Barta bounds for the 3sσ level of CH⁶⁺ at R = 1.2

An electron in ℝ³ has H = −½Δ − 6/r_A − 1/r_B in atomic units, with A and B fixed 1.2 apart. With ξ = (r_A+r_B)/1.2 and η = (r_B−r_A)/1.2, 3sσ is f(ξ)g(η), where f has 2 nodes and g has no node. We enclose its energy E without any integral.

Bounds are rounded outwards (lower ones down, upper ones up). Gaps come from the printed bounds.

For E = −(25/18)p², 2r_Ar_B(H−E) acts on fg as the sum of
X = −(ξ²−1)∂² − 2ξ∂ + p²(ξ²−1) − 8.4ξ and Y = −(1−η²)∂² + 2η∂ + p²(1−η²) − 6η.
X's third eigenvalue α and Y's lowest β grow with p and cancel at 3sσ, so α + β ≥ 0 at some p proves E ≥ −(25/18)p². Barta's inequality, applied between the nodes, keeps them within the ranges of Xf/f and Yg/g for trial functions with the right numbers of nodes. These ratios have poles unless Xf and Yg vanish at the nodes.

From below, take p = 1.31, t = (ξ−1)/(ξ+1) in [0,1), and f = (ξ+1)^(2.21) e^(−1.31ξ)h(t). Then Xf/f has the term (2.62×3.21 − 8.4)ξ ≥ 0.0102, and the rest is −8.0002 − 4.8841t − [t(1−t)²h″ + (1 − 2.82t − 3.42t²)h′]/h. Put h = (t−0.123)(t−0.437)exp(∫v dt) with v ≈ 0.0041 + 0.0170t, which makes Xf vanish at 0.123 and 0.437. That makes the rest
2.4141 − 0.0756t + 0.1967t² − 0.0269t³ + 0.0004t⁴ − 0.0003t⁵,
whose turning and end values are 2.4141 at t = 0, 2.4067 at 0.20 and 2.5085 at 1. Adding the ξ term's 0.0102, α ≥ 2.416.
Put g = exp(∫v dη) with v = 2.02 − 0.21η. Then Yg/g = 1.7161 − 6η − 1.7161η² − (1−η²)(3.8704 − 0.8484η + 0.0441η²) + 2η(2.02 − 0.21η)
= −2.1543 − 1.1116η + 1.6902η² − 0.8484η³ + 0.0441η⁴,
whose turning and end values are 1.5400 at η = −1, −2.3915 at 0.54, −2.3752 at 0.90 and −2.3800 at 1. So β ≥ −2.392, α + β ≥ 0.024, and E ≥ −(25/18)(1.31)² ≥ −2.384. Here and below, coefficients are shown rounded, but each step and value uses the exact ones.

From above, take p = 1.28, and f = (ξ+1)^(2.28) e^(−1.28ξ)h(t). Then Xf/f has the term (2.56×3.28 − 8.4)ξ ≤ −0.0032, and the rest is −8.117 − 5.198t − [t(1−t)²h″ + (1 − 2.56t − 3.56t²)h′]/h. Put h = (t−0.129)(t−0.448)exp(∫v dt) with v ≈ 0.014 + 0.015t, which makes Xf vanish at 0.129 and 0.448. That makes the rest
1.854 − 0.010t + 0.162t² − 0.021t³ + (3×10⁻⁵)t⁴ − 0.0002t⁵,
whose turning and end values are 1.854 at t = 0, 1.853 at 0.03 and 1.984 at 1. Adding the ξ term's −0.0032, α ≤ 1.99.
Put g = exp(∫v dη) with v = 2.91 − 1.11η. Then Yg/g = 1.638 − 6η − 1.638η² − (1−η²)(7.358 − 6.460η + 1.232η²) + 2η(2.91 − 1.11η)
= −5.720 + 6.280η + 2.268η² − 6.460η³ + 1.232η⁴,
whose turning and end values are −2.040 at η = −1, −7.448 at −0.44, −2.047 at 0.80 and −2.400 at 1. So β ≤ −2.04, α + β ≤ −0.05, and E ≤ −(25/18)(1.28)² ≤ −2.275.

At p = 1.31, α's floor 2.416 becomes 1.27 with the node 0.123 at 0.113, −3.45 with the node 0.123 at 0.133, −3.96 with the node 0.437 at 0.427 and 1.52 with the node 0.437 at 0.447. At p = 1.31, β's floor −2.392 becomes −6.42 without the coefficient 2.02 and −2.78 without the coefficient −0.21. Without (ξ+1)^(2.21), Xf/f would fall like −5.78ξ and give no bound.

Tuning p, the nodes and the polynomials in the two exponents, of the listed degrees in t and η, gives these bounds on E. It starts from a fit to the finite-difference results below. The slack is how far the floors lie under α and β at the true p.
degrees | lower | upper | gap/(−E) | slack under α, β | time
2, 0 | −3.16 | −1.16 | 84% | 2×10⁻⁵, 4 | 0.1 s
2, 1 | −2.39 | −1.95 | 19% | 2×10⁻⁵, 0.1 | 90 ms
3, 2 | −2.373 | −2.307 | 2.8% | <10⁻⁶, 0.02 | 0.1 s
3, 3 | −2.370 | −2.356 | 0.59% | <10⁻⁶, 0.005 | 0.1 s
4, 4 | −2.3694 | −2.3664 | 0.13% | <10⁻⁶, 0.002 | 0.1 s
5, 6 | −2.36909 | −2.36880 | 0.012% | <10⁻⁶, 0.0003 | 0.2 s
6, 8 | −2.369044 | −2.368998 | 0.0019% | <10⁻⁶, 9×10⁻⁵ | 0.2 s

Finite differences, uncertified, give E ≈ −2.36903 and α = −β ≈ 2.369, with f vanishing at t ≈ 0.124 and 0.438. At degree 2, the best Yg/g touches its floor at 0.55 (weight 0.56) and 1.00 (weight 0.44), the weights being the Lagrange multipliers of the search for the highest floor. As a distribution these have ⟨η⟩ = 0.75 and ⟨η²⟩ = 0.61, against the true 0.75 and 0.61.